A lower bound from an effective Hamiltonian: 6 electrons in 5 orbitals of hydrazoic acid with its N1–H bond stretched to 2.35 Å

Hydrazoic acid (HN₃, SMILES N=[N+]=[N-], with its heavy atoms numbered from the left), with its N1–H bond stretched from 1.00 to 2.35 Å. It lies in the xy plane. Bond lengths in Å: N1–N2 1.19; N2–N3 1.12. We keep 6 electrons in 5 localized RHF/cc-pVDZ orbitals, and freeze the other 16. Filled in the mean field: 1 = π(N2–N3), 2 = p(N1) − p(N3) − s(H), 3 = πz(N1–N2). Empty: 4 = π*(N2–N3), 5 = σ*(N1–H).
H = Σ h_pq E_pq + ½ Σ (pq|rs) (E_pq E_rs − δ_qr E_ps), where E_pq = a†_p↑ a_q↑ + a†_p↓ a_q↓. It is defined by these rounded integrals, in millihartree, with h_pq = h_qp and (pq|rs) = (qp|rs) = (rs|pq). Any others are small, and are set to zero.
h11 = −2553, h22 = −1933, h33 = −2567, h44 = −1845, h55 = −1938, h12 = −195, h14 = −256, h15 = 12, h24 = −58, h25 = 454, h45 = −139
(11|11) = 561, (11|22) = 275, (11|33) = 392, (11|44) = 506, (11|55) = 283, (22|22) = 371, (22|33) = 348, (22|44) = 272, (22|55) = 408, (33|33) = 576, (33|44) = 335, (33|55) = 407, (44|44) = 534, (44|55) = 263, (55|55) = 479
(12|12) = 35, (13|13) = 8, (14|14) = 131, (15|15) = 32, (23|23) = 11, (24|24) = 65, (25|25) = 168, (34|34) = 5, (35|35) = 14, (45|45) = 42
(11|12) = −11, (11|14) = 63, (11|15) = 61, (11|24) = 79, (11|25) = −84, (11|45) = 70, (22|12) = 30, (22|14) = 18, (22|15) = −30, (22|24) = −45, (22|25) = −8, (22|45) = −4, (33|12) = 63, (33|14) = 65, (33|15) = −26, (33|24) = −7, (33|25) = −154, (33|45) = 73, (44|12) = −40, (44|14) = −21, (44|15) = 52, (44|24) = 99, (44|25) = −51, (44|45) = 41, (55|12) = 51, (55|14) = 43, (55|15) = −44, (55|24) = −70, (55|25) = −30, (55|45) = 7
(12|14) = 41, (12|15) = −20, (12|24) = −29, (12|25) = −34, (12|45) = 15, (13|23) = 6, (13|34) = 2, (13|35) = −5, (14|15) = 16, (14|24) = −35, (14|25) = −7, (14|45) = 30, (15|24) = 27, (15|25) = 18, (15|45) = 6, (23|34) = −1, (23|35) = −12, (24|25) = −30, (24|45) = 17, (25|45) = −73, (34|35) = 3

The aim is a lower bound on the lowest singlet level of one symmetry from a small matrix. The search is for the few configurations that have to be treated exactly. The exact low levels and their states were computed first, by diagonalization. No proof relies on them, but they were used to pose the problem, and help to choose the symmetry, where to start, which bounds to try or keep and when to stop. A ket such as |2u20d⟩ is the normalized, spin-adapted configuration with those occupations n1, n2, …, where u and d are single electrons that raise and lower the running spin by ½ (Condon–Shortley phases, creators in orbital order). Numbers are shown rounded, so 0.00 need not be exactly zero, and bounds are rounded outwards. Any number whose inputs aren't all shown comes from unrounded values, and a list of the lowest or largest may stop within a tie.

Setting up
Every term of H conserves the parity of n3. E₁ ≤ E₂ ≤ … are the levels of H on the 30 singlet configurations of 6 electrons with n3 even.
Measure energies from ⟨22200|H|22200⟩ = 2h11 + 2h22 + 2h33 + (11|11) + (22|22) + (33|33) + 4(11|22) + 4(11|33) + 4(22|33) − 2(12|12) − 2(13|13) − 2(23|23) = −2·2553 − 2·1933 − 2·2567 + 561 + 371 + 576 + 4·275 + 4·392 + 4·348 − 2·35 − 2·8 − 2·11 = −8646. The mean field of |22200⟩, F_pq = h_pq + Σ_r n_r [(pq|rr) − ½(pr|rq)], has F11 = −701, F22 = −362, F33 = −530, F44 = 180, F55 = 44, F12 = −56 and F45 = 150, with the rest at most 2 in size.
The lowest diagonal energies:
  |22200⟩ at 0
  ⟨2u20d|H|2u20d⟩ = F55 − F22 − (22|55) + 2(25|25) = 44 + 362 − 408 + 2·168 = 334
  ⟨20202|H|20202⟩ = 2F55 − 2F22 + (22|22) + (55|55) − 4(22|55) + 2(25|25) = 2·44 + 2·362 + 371 + 479 − 4·408 + 2·168 = 366
  |2u2d0⟩ at 400, |202ud⟩ at 497, |u220d⟩ at 526

Round 1
Gershgorin's theorem, with positive weights w, comes from a square (w_g c_f ± w_f c_g)² in the amplitudes of each two coupled configurations. Outside a chosen model space, it puts H above the diagonal matrix G_f = H_ff − R_f/w_f, with R_f = Σ |H_fg| w_g over the others outside. If the model space has m configurations, then by min-max level m + 1 is at least the lowest row G_f.
Take |22200⟩ as the model space. To reach a target t, start at w = 1 and keep raising each weight to the first whole number above R_f/(H_ff − t).
Take the target t = −260, the best for the fold below of ten that were tried, each raised by bisection as far as limited weights allow. Six rows fall short, the worst needing 868/660 = 1.3 for |2u2d0⟩, 1041/757 = 1.4 for |202ud⟩ and 1499/891 = 1.7 for |ud2ud⟩. The weights settle at 8 for |2u2d0⟩, |202ud⟩ and |ud2ud⟩; 7 for |2u20d⟩ and |20202⟩; 6 for |u220d⟩; 5 for |20220⟩; 2 to 4 for 20 more; 1 elsewhere. For example:
  |2u2d0⟩: 400 − (205·5 to |20220⟩ + 103·8 to |ud2ud⟩ + 2774 to 18 others)/8 = −178
Let i and j run over a model space, and on the span of the other configurations let H be at least a diagonal matrix with entries b_f > e. Completing the square in their amplitudes folds them into the effective Hamiltonian M_ij = H_ij − Σ_f H_if H_fj/(b_f − e) (Löwdin's partitioning). As H − e has no more negative eigenvalues than M − e, and M falls as e rises, level k is at least the lesser of e and M's k-th eigenvalue.
Fold into |22200⟩, with b_f = G_f and e = −359. This e is a round value near the best one, which was found numerically. The largest terms:
  |20220⟩: coupling 65; H_ff = 1031, b_f − e = 178
  |20202⟩: coupling 168; H_ff = 366, b_f − e = 128
  |ud220⟩: coupling 49; H_ff = 907, b_f − e = 148
  |02220⟩: coupling 131; H_ff = 1095, b_f − e = 284
Then:
  M11 = 0 − 168²/128 − 131²/284 − 65²/178 − … = −362.1
So E₁ ≥ −362.1.
A configuration with the coupling v to M's eigenvector costs the bound v²/(b_f − e), against a second-order estimate of v²/(H_ff − e). Moving it into the model space should save about the difference, but moving in a low configuration may instead raise every b_f.
Candidates:
  |20220⟩: H_ff = 1031, v = 65, cost 24, estimate 3.0
  |202ud⟩: H_ff = 497, v = −42, cost 11, estimate 2.1
  |20202⟩: H_ff = 366, v = 168, cost 220, estimate 39
  |ud2ud⟩: H_ff = 631, v = −20, cost 2.9, estimate 0.40
  |02220⟩: H_ff = 1095, v = 131, cost 60, estimate 12
Moving in each pair, with a new scan of the targets for each:
  |20220⟩ and |202ud⟩, with t = −130: E₁ ≥ −318
  |20220⟩ and |20202⟩, with t = 0.2 H_ff − 220: E₁ ≥ −303
  |20220⟩ and |ud2ud⟩, with t = −60: E₁ ≥ −277
  |20220⟩ and |02220⟩, with t = −190: E₁ ≥ −302
  |202ud⟩ and |20202⟩, with t = 0.3 H_ff − 290: E₁ ≥ −268
  |202ud⟩ and |ud2ud⟩, with t = −30: E₁ ≥ −314
  |202ud⟩ and |02220⟩, with t = −250: E₁ ≥ −344
  |20202⟩ and |ud2ud⟩, with t = 0.2 H_ff − 120: E₁ ≥ −246
  |20202⟩ and |02220⟩, with t = −180: E₁ ≥ −282
  |ud2ud⟩ and |02220⟩, with t = −130: E₁ ≥ −280

Round 2
Take |22200⟩, |20202⟩ and |ud2ud⟩ as the model space.
Take the target t = 0.2 H_ff − 120. Eight rows fall short, the worst needing 666/387 = 1.7 for |2u20d⟩, 662/440 = 1.5 for |2u2d0⟩ and 756/518 = 1.5 for |202ud⟩. The weights settle at 40 for |2u20d⟩; 39 for |2u2d0⟩; 37 for |202ud⟩; 30 for |20220⟩; 28 for |u220d⟩; 26 for |u22d0⟩; 4 to 20 for 21 more. For example:
  |2u20d⟩: 334 − (94·39 to |2u2d0⟩ + 97·37 to |202ud⟩ + 8224 to 16 others)/40 = −53
Fold into |22200⟩, |20202⟩ and |ud2ud⟩, with b_f = 0.2 H_ff − 120 and e = −246. The largest terms:
  |2u2d0⟩: couplings 1.4, −103, −103; H_ff = 400, b_f − e = 206
  |202ud⟩: couplings −42, 191, −94; H_ff = 497, b_f − e = 225
  |u220d⟩: couplings 0, 48, 185; H_ff = 526, b_f − e = 231
  |ud220⟩: couplings 49, 0, 167; H_ff = 907, b_f − e = 307
  |uu2dd⟩: couplings 59, 12, 175; H_ff = 873, b_f − e = 301
Then:
  M11 = 0 − 131²/345 − 65²/332 − 59²/301 − … = −97.2
  M22 = 366 − 191²/225 − 103²/206 − 131²/413 − … = 72.1
  M33 = 631 − 185²/231 − 175²/301 − 167²/307 − … = −11.4
  M13 = −20 − 59·175/301 − 49·167/307 − 42·94/225 + … = −99.0
  M23 = 37 + 191·94/225 − 103·103/206 − 48·185/231 + … = −18.9
M's lower triangle:
  |22200⟩: −97.2
  |20202⟩: 190.9, 72.1
  |ud2ud⟩: −99.0, −18.9, −11.4
Its eigenvalues are −245.1, −10.0 and 218.6. So E₁ ≥ −246.
The eigenvector for E₁ is (0.82, −0.48, 0.31). Candidates:
  |2u2d0⟩: H_ff = 400, v = 18.4, cost 1.6, estimate 0.52
  |2u20d⟩: H_ff = 334, v = 2.66, cost 0.037, estimate 0.012
  |202ud⟩: H_ff = 497, v = −155, cost 107, estimate 32
  |uu2dd⟩: H_ff = 873, v = 97, cost 31, estimate 8.4
  |02220⟩: H_ff = 1095, v = 119, cost 41, estimate 11
Moving in each pair, with a new scan of the targets for each:
  |2u2d0⟩ and |2u20d⟩, with t = 120: E₁ ≥ −195
  |2u2d0⟩ and |202ud⟩, with t = 0.3 H_ff − 70: E₁ ≥ −200
  |2u2d0⟩ and |uu2dd⟩, with t = −40: E₁ ≥ −199
  |2u2d0⟩ and |02220⟩, with t = 50: E₁ ≥ −190
  |2u20d⟩ and |202ud⟩, with t = 100: E₁ ≥ −189
  |2u20d⟩ and |uu2dd⟩, with t = 60: E₁ ≥ −205
  |2u20d⟩ and |02220⟩, with t = 80: E₁ ≥ −192
  |202ud⟩ and |uu2dd⟩, with t = 0.3 H_ff − 110: E₁ ≥ −193
  |202ud⟩ and |02220⟩, with t = −20: E₁ ≥ −178
  |uu2dd⟩ and |02220⟩, with t = 0: E₁ ≥ −212

Round 3
Take |22200⟩, |20202⟩, |ud2ud⟩, |202ud⟩ and |02220⟩ as the model space.
Take the target t = −20. Three rows fall short, needing 569/354 = 1.6 for |2u20d⟩, 580/420 = 1.4 for |2u2d0⟩ and 697/546 = 1.3 for |u220d⟩. The weights settle at 3 for |2u20d⟩, |2u2d0⟩ and |u220d⟩; 2 for 15 more; 1 elsewhere. For example:
  |2u2d0⟩: 400 − (205·2 to |20220⟩ + 94·3 to |2u20d⟩ + 532 to 14 others)/3 = −8
Fold into |22200⟩, |20202⟩, |ud2ud⟩, |202ud⟩ and |02220⟩, with b_f = G_f and e = −178. The largest terms:
  |2u2d0⟩: couplings 1.4, −103, −103, −24, −58; H_ff = 400, b_f − e = 170
  |20220⟩: couplings 65, 42, 3, 239, 35; H_ff = 1031, b_f − e = 370
  |u22d0⟩: couplings 0, 0, −51, 34, −119; H_ff = 637, b_f − e = 168
  |u220d⟩: couplings 0, 48, 185, 29, 42; H_ff = 526, b_f − e = 300
  |ud220⟩: couplings 49, 0, 167, 37, −127; H_ff = 907, b_f − e = 489
  |0u2d2⟩: couplings 0, 58, 107, 20, 103; H_ff = 1332, b_f − e = 266
Then:
  M11 = 0 − 65²/370 − 59²/602 − 49²/489 − … = −28.3
  M22 = 366 − 103²/170 − 131²/851 − 58²/266 − … = 244.8
  M33 = 631 − 185²/300 − 103²/170 − 167²/489 − … = 153.1
  M44 = 497 − 239²/370 − 97²/160 − 41²/235 − … = 240.7
  M23 = 37 − 103·103/170 − 48·185/300 − 58·107/266 + … = −101.3
M's lower triangle:
  |22200⟩: −28.3
  |20202⟩: 157.27, 244.8
  |ud2ud⟩: −44.4, −101.3, 153.1
  |202ud⟩: −94.44, 128.82, −150.7, 240.7
  |02220⟩: 128.6, −102.3, −82.6, −0.6, 837.2
Its eigenvalues are −177.2, 37.6, 234.25, 478.5 and 874.3. So E₁ ≥ −178.
The eigenvector for E₁ is (0.82, −0.42, 0.11, 0.35, −0.14). Candidates:
  |2u2d0⟩: H_ff = 400, v = 33, cost 6.3, estimate 1.9
  |2u20d⟩: H_ff = 334, v = −25, cost 3.8, estimate 1.2
  |20220⟩: H_ff = 1031, v = 115, cost 36, estimate 11
  |ud220⟩: H_ff = 907, v = 89, cost 16, estimate 7.3
  |uu2dd⟩: H_ff = 873, v = 83, cost 11, estimate 6.6
Moving in each pair, with a new scan of the targets for each:
  |2u2d0⟩ and |2u20d⟩, with t = 100: E₁ ≥ −175.9
  |2u2d0⟩ and |20220⟩, with t = 170: E₁ ≥ −170.5
  |2u2d0⟩ and |ud220⟩, with t = 80: E₁ ≥ −165.5
  |2u2d0⟩ and |uu2dd⟩, with t = 70: E₁ ≥ −149.8
  |2u20d⟩ and |20220⟩, with t = 110: E₁ ≥ −164.0
  |2u20d⟩ and |ud220⟩, with t = 90: E₁ ≥ −183.7
  |2u20d⟩ and |uu2dd⟩, with t = 80: E₁ ≥ −161.5
  |20220⟩ and |ud220⟩, with t = 30: E₁ ≥ −151.2
  |20220⟩ and |uu2dd⟩, with t = 100: E₁ ≥ −157.1
  |ud220⟩ and |uu2dd⟩, with t = 10: E₁ ≥ −157.0

Round 4
Take |22200⟩, |20202⟩, |ud2ud⟩, |202ud⟩, |02220⟩, |2u2d0⟩ and |uu2dd⟩ as the model space.
Take the target t = 70. Five rows fall short, the worst needing 462/264 = 1.75 for |2u20d⟩, 617/456 = 1.4 for |u220d⟩ and 684/630 = 1.1 for |220ud⟩. The weights settle at 3 for |2u20d⟩, |u220d⟩, |u22d0⟩, |220ud⟩ and |2u0d2⟩; 2 for 11 more; 1 elsewhere. For example:
  |220ud⟩: 700 − (183·3 to |2u0d2⟩ + 189·2 to |2u02d⟩ + 596 to 11 others)/3 = 192
Fold into |22200⟩, |20202⟩, |ud2ud⟩, |202ud⟩, |02220⟩, |2u2d0⟩ and |uu2dd⟩, with b_f = G_f and e = −149.8. The largest terms:
  |2u20d⟩: couplings 2.8, −28, −42, −97, 0, 94, 12; H_ff = 334, b_f − e = 223
  |20220⟩: couplings 65, 42, 3, 239, 35, 205, 47; H_ff = 1031, b_f − e = 676
  |u220d⟩: couplings 0, 48, 185, 29, 42, 39, −42; H_ff = 526, b_f − e = 300
  |ud220⟩: couplings 49, 0, 167, 37, −127, 10, −56; H_ff = 907, b_f − e = 522
  |u022d⟩: couplings 0, −42, −158, 55, −48, 61, −4.9; H_ff = 1027, b_f − e = 569
  |0u2d2⟩: couplings 0, 58, 107, 20, 103, 32, −28; H_ff = 1332, b_f − e = 364
  |00222⟩: couplings 0, 131, −20, −23, 168, 0, 59; H_ff = 1433, b_f − e = 940
Then:
  M11 = 0 − 65²/676 − 49²/522 − 32²/445 − … = −16.6
  M22 = 366 − 131²/940 − 58²/364 − 48²/300 − … = 317.1
  M33 = 631 − 185²/300 − 167²/522 − 158²/569 − … = 310.8
  M44 = 497 − 239²/676 − 97²/223 − 55²/569 − … = 345.8
  M23 = 37 − 48·185/300 − 58·107/364 − 42·158/569 + … = −25.8
M's lower triangle:
  |22200⟩: −16.6
  |20202⟩: 161.0, 317.1
  |ud2ud⟩: −27.5, −25.8, 310.8
  |202ud⟩: −69.0, 162.04, −120.1, 345.8
  |02220⟩: 132.8, −55.7, −10.0, 5.4, 930.2
  |2u2d0⟩: −21.7, −110.0, −93.3, −72.7, −68.9, 278.7
  |uu2dd⟩: 62.0, 10.8, 192.7, 77.6, −2.8, 17.5, 816.2
Its lowest eigenvalues are −149.7, 86.6, 240.6, 383.7 and 576.5. So E₁ ≥ −149.8.

A trial state for E₁
Let ψ be the normalized lowest state in a trial space of selected configurations, with the mean μ (an upper bound), the residual r = (H − μ)ψ and the variance σ² = |r|². Select |22200⟩, |20202⟩, |ud2ud⟩, |202ud⟩, |02220⟩, |2u2d0⟩ and |uu2dd⟩. Then μ = −110.87 and σ² = 19800. Here ψ = 0.87|22200⟩ − 0.41|20202⟩ + 0.21|202ud⟩ − 0.10|02220⟩ + 0.08|ud2ud⟩ − 0.07|uu2dd⟩ − 0.07|2u2d0⟩.
The largest |r| are 81 on |00222⟩, 81 on |ud220⟩ and 69 on |20220⟩. Add all above 50, which takes the trial space from seven to 10 configurations. Then μ = −130.7 and σ² = 1870.

Result
So E₁ lies in [−149.8, −130.7], a window of 19.1. Diagonalization gives E₁ = −133.03 and E₂ = 114 (computed).

A second case: 7 electrons in a doublet, with the same Hamiltonian

The aim is a lower bound on the lowest doublet level of one symmetry from a small matrix. The search is for the few configurations that have to be treated exactly. Again the exact levels and states were used to pose the problem, and help to choose the symmetry, where to start, which bounds to try or keep and when to stop.

Setting up
Every term of H conserves the parity of n3. E₁ ≤ E₂ ≤ … are the levels of H on the 24 doublet configurations of 7 electrons with n3 even.
Measure energies from ⟨2220u|H|2220u⟩ = −8602. The mean field of |2220u⟩ has F11 = −434, F22 = −38, F33 = −130, F44 = 422, F55 = 283.5, F12 = −14, F14 = 40, F15 = −22, F24 = −32.5, F25 = −13 and F45 = 153.5.
The lowest diagonal energies:
  |2220u⟩ at 0
  ⟨222u0|H|222u0⟩ = F44 − F55 + ½(55|55) − (44|55) + ½(45|45) = 422 − 283.5 + ½·479 − 263 + ½·42 = 136 (σ* → π*)
  ⟨2u202|H|2u202⟩ = F55 − F22 + ½(55|55) − (22|55) + ½(25|25) = 283.5 + 38 + ½·479 − 408 + ½·168 = 237
  |2u2du⟩ at 318, |2u2ud⟩ at 398, |u22ud⟩ at 424

Round 1
Take |2220u⟩ as the model space.
Take the target t = −380, the best for the fold below of ten that were tried, each raised by bisection as far as limited weights allow. Six rows fall short, the worst needing 732/516 = 1.4 for |222u0⟩, 864/617 = 1.4 for |2u202⟩ and 1088/778 = 1.4 for |2u2ud⟩. The weights settle at 7 for |222u0⟩, |2u202⟩ and |2u2ud⟩; 6 for |2u2du⟩; 5 for |u22ud⟩, |202u2⟩ and |2u220⟩; 2 to 4 for 12 more; 1 elsewhere. For example:
  |222u0⟩: 136 − (168·5 to |202u2⟩ + 73·7 to |2u202⟩ + 2186 to 15 others)/7 = −369
Fold into |2220u⟩, with b_f = G_f and e = −464. This e is a round value near the best one, which was found numerically. The largest terms:
  |222u0⟩: coupling 150; H_ff = 136, b_f − e = 95
  |2u2ud⟩: coupling 89; H_ff = 398, b_f − e = 88
  |2u2du⟩: coupling −46; H_ff = 318, b_f − e = 89
  |0222u⟩: coupling 131; H_ff = 1045, b_f − e = 657
Then:
  M11 = 0 − 150²/95 − 89²/88 − 131²/657 − … = −465.42
So E₁ ≥ −465.5.
Candidates:
  |222u0⟩: H_ff = 136, v = 150, cost 238, estimate 37.5
  |2u2ud⟩: H_ff = 398, v = 89.4, cost 91, estimate 9.3
  |2u2du⟩: H_ff = 318, v = −46, cost 24, estimate 2.7
Moving in each pair, with a new scan of the targets for each:
  |222u0⟩ and |2u2ud⟩, with t = −140: E₁ ≥ −309
  |222u0⟩ and |2u2du⟩, with t = 0.2 H_ff − 260: E₁ ≥ −307
  |2u2ud⟩ and |2u2du⟩, with t = −180: E₁ ≥ −349

Round 2
Take |2220u⟩, |222u0⟩ and |2u2du⟩ as the model space.
Take the target t = 0.2 H_ff − 260. Seven rows fall short, the worst needing 720/450 = 1.6 for |2u202⟩, 919/578 = 1.6 for |2u2ud⟩ and 823/599 = 1.4 for |u22ud⟩. The weights settle at 27 for |2u2ud⟩; 25 for |2u202⟩; 19 for |u22ud⟩; 17 for |2u220⟩; 16 for |202u2⟩; 15 for |u2220⟩; 2 to 13 for 15 more. For example:
  |2u2ud⟩: 398 − (197.2·25 to |2u202⟩ + 202·17 to |2u220⟩ + 6985 to 15 others)/27 = −170.5
Fold into |2220u⟩, |222u0⟩ and |2u2du⟩, with b_f = 0.2 H_ff − 260 and e = −307. The largest terms:
  |2u220⟩: couplings −17, −100, −159; H_ff = 733, b_f − e = 194
  |2u2ud⟩: couplings 89, 60, 109; H_ff = 398, b_f − e = 127
  |2u202⟩: couplings 28, 73, −71; H_ff = 237, b_f − e = 94
  |2022u⟩: couplings 65, 30, 158; H_ff = 867, b_f − e = 220
  |202u2⟩: couplings 30, 168, 38; H_ff = 507, b_f − e = 148
Then:
  M11 = 0 − 131²/256 − 89²/127 − 65²/220 − … = −222.1
  M22 = 136 − 168²/148 − 73²/94 − 100²/194 − … = −246.1
  M33 = 318 − 159²/194 − 158²/220 − 109²/127 − … = −134.0
  M23 = 58.7 − 100·159/194 + 73·71/94 − 60·109/127 + … = −71.4
  M12 = 150 − 89·60/127 − 30·168/148 − 28·73/94 + … = 42.7
M's lower triangle:
  |2220u⟩: −222.1
  |222u0⟩: 42.7, −246.14
  |2u2du⟩: −119.9, −71.4, −134.0
Its eigenvalues are −306.8, −275.6 and −19.9. So E₁ ≥ −307.
The eigenvector for E₁ is (0.78, 0.17, 0.61). Candidates:
  |2u220⟩: H_ff = 733, v = −127, cost 83, estimate 15.5
  |2u2ud⟩: H_ff = 398, v = 146, cost 168, estimate 30
  |2u202⟩: H_ff = 237, v = −9.3, cost 0.92, estimate 0.16
  |2022u⟩: H_ff = 867, v = 151.4, cost 104, estimate 19.5
Moving in each pair, with a new scan of the targets for each:
  |2u220⟩ and |2u2ud⟩, with t = −10: E₁ ≥ −229
  |2u220⟩ and |2u202⟩, with t = −10: E₁ ≥ −249
  |2u220⟩ and |2022u⟩, with t = −220: E₁ ≥ −271
  |2u2ud⟩ and |2u202⟩, with t = −70: E₁ ≥ −228
  |2u2ud⟩ and |2022u⟩, with t = −90: E₁ ≥ −229
  |2u202⟩ and |2022u⟩, with t = −150: E₁ ≥ −248

Round 3
Take |2220u⟩, |222u0⟩, |2u2du⟩, |2u2ud⟩ and |2u202⟩ as the model space.
Take the target t = −70. Three rows fall short, needing 733/494 = 1.5 for |u22ud⟩, 858/740 = 1.2 for |u2220⟩ and 877/870 = 1.0 for |ud22u⟩. The weights settle at 3 for |u22ud⟩ and |u2220⟩; 2 for |202u2⟩, |u22du⟩, |u2202⟩, |ud2u2⟩, |2u220⟩, |ud22u⟩, |uu2d2⟩, |2022u⟩, |uu22d⟩ and |u0222⟩; 1 elsewhere. For example:
  |u2220⟩: 670 − (167.8·3 to |u22ud⟩ + 168·2 to |u0222⟩ + 989 to 13 others)/3 = 61
Fold into |2220u⟩, |222u0⟩, |2u2du⟩, |2u2ud⟩ and |2u202⟩, with b_f = G_f and e = −228. The largest terms:
  |2u220⟩: couplings −17, −100, −159, 202, 42; H_ff = 733, b_f − e = 324
  |2022u⟩: couplings 65, 30, 158, −89, −17; H_ff = 867, b_f − e = 440
  |202u2⟩: couplings 30, 168, 38, 108, −21; H_ff = 507, b_f − e = 208
  |u22ud⟩: couplings −7.3, −64, 16, 72, −18; H_ff = 424, b_f − e = 158
  |0222u⟩: couplings 131, −16, −58, 0, 0; H_ff = 1045, b_f − e = 512
  |0u222⟩: couplings 0, 0, 11, −20, 131; H_ff = 1268, b_f − e = 591
Then:
  M11 = 0 − 131²/512 − 49²/185 − 57²/292 − … = −92.8
  M22 = 136 − 168²/208 − 100²/324 − 64²/158 − … = −71.6
  M33 = 318 − 159²/324 − 158²/440 − 51²/307 − … = 143.9
  M44 = 398 − 202²/324 − 108²/208 − 72²/158 − … = 144.2
  M34 = 109.1 + 159·202/324 + 158·89/440 − 38·108/208 + … = 207.4
M's lower triangle:
  |2220u⟩: −92.8
  |222u0⟩: 118.2, −71.6
  |2u2du⟩: −49.3, −21.7, 143.9
  |2u2ud⟩: 93.5, 81.46, 207.4, 144.2
  |2u202⟩: 29.0, 85.8, −26.82, 193.3, 161.4
Its eigenvalues are −227.0, −156.3, 2.4, 217.6 and 448.4. So E₁ ≥ −228.
The eigenvector for E₁ is (0.71, −0.44, 0.30, −0.39, 0.26). Candidates:
  |2u220⟩: H_ff = 733, v = −84, cost 22, estimate 7.3
  |2022u⟩: H_ff = 867, v = 111, cost 28, estimate 11
  |202u2⟩: H_ff = 507, v = −87, cost 37, estimate 10
  |u2220⟩: H_ff = 670, v = −18.34, cost 1.2, estimate 0.375
  |u22ud⟩: H_ff = 424, v = −5.2, cost 0.17, estimate 0.041
Moving in each pair, with a new scan of the targets for each, but keeping equal weights where they do nearly as well:
  |2u220⟩ and |2022u⟩, with t = 50: E₁ ≥ −190.9
  |2u220⟩ and |202u2⟩, with t = 0.8 H_ff − 460: E₁ ≥ −187.5
  |2u220⟩ and |u2220⟩, with t = 40: E₁ ≥ −201.0
  |2u220⟩ and |u22ud⟩, with t = 130: E₁ ≥ −191.4
  |2022u⟩ and |202u2⟩, with t = 60: E₁ ≥ −179.6
  |2022u⟩ and |u2220⟩, with t = 140: E₁ ≥ −182.1
  |2022u⟩ and |u22ud⟩, with equal weights: E₁ ≥ −181.2
  |202u2⟩ and |u2220⟩, with t = 140: E₁ ≥ −188.1
  |202u2⟩ and |u22ud⟩, with equal weights: E₁ ≥ −184.0
  |u2220⟩ and |u22ud⟩, with t = 0.4 H_ff − 80: E₁ ≥ −201.6

Round 4
Take |2220u⟩, |222u0⟩, |2u2du⟩, |2u2ud⟩, |2u202⟩, |2022u⟩ and |202u2⟩ as the model space.
Take the target t = 60. Three rows fall short, needing 691/364 = 1.9 for |u22ud⟩, 824/610 = 1.4 for |u2220⟩ and 678/630 = 1.1 for |u2202⟩. The weights settle at 8 for |u22ud⟩; 6 for |u2220⟩; 5 for |u2202⟩; 2 to 4 for 10 more; 1 elsewhere. For example:
  |u22ud⟩: 424 − (168·6 to |u2220⟩ + 106.6·5 to |u2202⟩ + 1301 to 12 others)/8 = 69
Fold into |2220u⟩, |222u0⟩, |2u2du⟩, |2u2ud⟩, |2u202⟩, |2022u⟩ and |202u2⟩, with b_f = G_f and e = −179.6. The largest terms:
  |2u220⟩: couplings −17, −100, −159, 202, 42, −109, 73; H_ff = 733, b_f − e = 311
  |u22ud⟩: couplings −7.3, −64, 16, 72, −18, 0, −42; H_ff = 424, b_f − e = 248
  |ud22u⟩: couplings 49, 14, −30, −5.2, 21, −126, −26; H_ff = 800, b_f − e = 300
  |uu2d2⟩: couplings −42, 0, 23, −43, −40, −33, 43; H_ff = 824, b_f − e = 334
  |ud2u2⟩: couplings 14, −25, 51, 36, −64, −2.1, −35; H_ff = 698, b_f − e = 277
  |0222u⟩: couplings 131, −16, −58, 0, 0, 35, 0; H_ff = 1045, b_f − e = 545
  |0u222⟩: couplings 0, 0, 11, −20, 131, 20, −41; H_ff = 1268, b_f − e = 655
Then:
  M11 = 0 − 131²/545 − 57²/298 − 49²/300 − … = −68.7
  M22 = 136 − 100²/311 − 64²/248 − 42²/275 − … = 73.1
  M33 = 318 − 159²/311 − 51²/277 − 43²/289 − … = 204.4
  M44 = 398 − 202²/311 − 72²/248 − 43²/334 − … = 223.5
  M24 = 60.0 + 100·202/311 + 64·72/248 + 42·34/275 + … = 156.0
M's lower triangle:
  |2220u⟩: −68.7
  |222u0⟩: 149.1, 73.1
  |2u2du⟩: −27.5, 15.5, 204.4
  |2u2ud⟩: 92.0, 156.0, 202.1, 223.5
  |2u202⟩: 23.7, 71.1, −32.7, 183.3, 165.4
  |2022u⟩: 63.6, 1.4, 88.7, −26.8, 5.0, 746.5
  |202u2⟩: 45.4, 176.0, 83.4, 87.4, −21.0, −151.0, 459.9
Its lowest eigenvalues are −179.6, −120.8, 39.2, 233.4 and 349.8. So E₁ ≥ −179.6.

A trial state for E₁
Select |2220u⟩, |222u0⟩, |2u2du⟩, |2u2ud⟩, |2u202⟩, |2022u⟩ and |202u2⟩. Then μ = −140.8 and σ² = 14600. Here ψ = 0.74|2220u⟩ − 0.52|222u0⟩ + 0.24|2u2du⟩ − 0.23|2u2ud⟩ + 0.21|2u202⟩ + 0.11|202u2⟩ − 0.07|2022u⟩.
The largest |r| are 90 on |0222u⟩, 33 on |ud22u⟩ and 31 on |022u2⟩. Totals above each cut:
  above 50: one configuration, gain 6.7, share 55%
  above 30: five configurations, gain 11, share 82%
  above 20: seven configurations, gain 13, share 93%
  above 10: 10 configurations, gain 13, share 99.1%
Here the gains are second-order estimates, and the shares are parts of |r|². Add all above 20, which takes the trial space from seven to 14 configurations. Then μ = −154.7 and σ² = 498.

Result
So E₁ lies in [−179.6, −154.7], a window of 24.9. Diagonalization gives E₁ = −155.41 and E₂ = −6 (computed).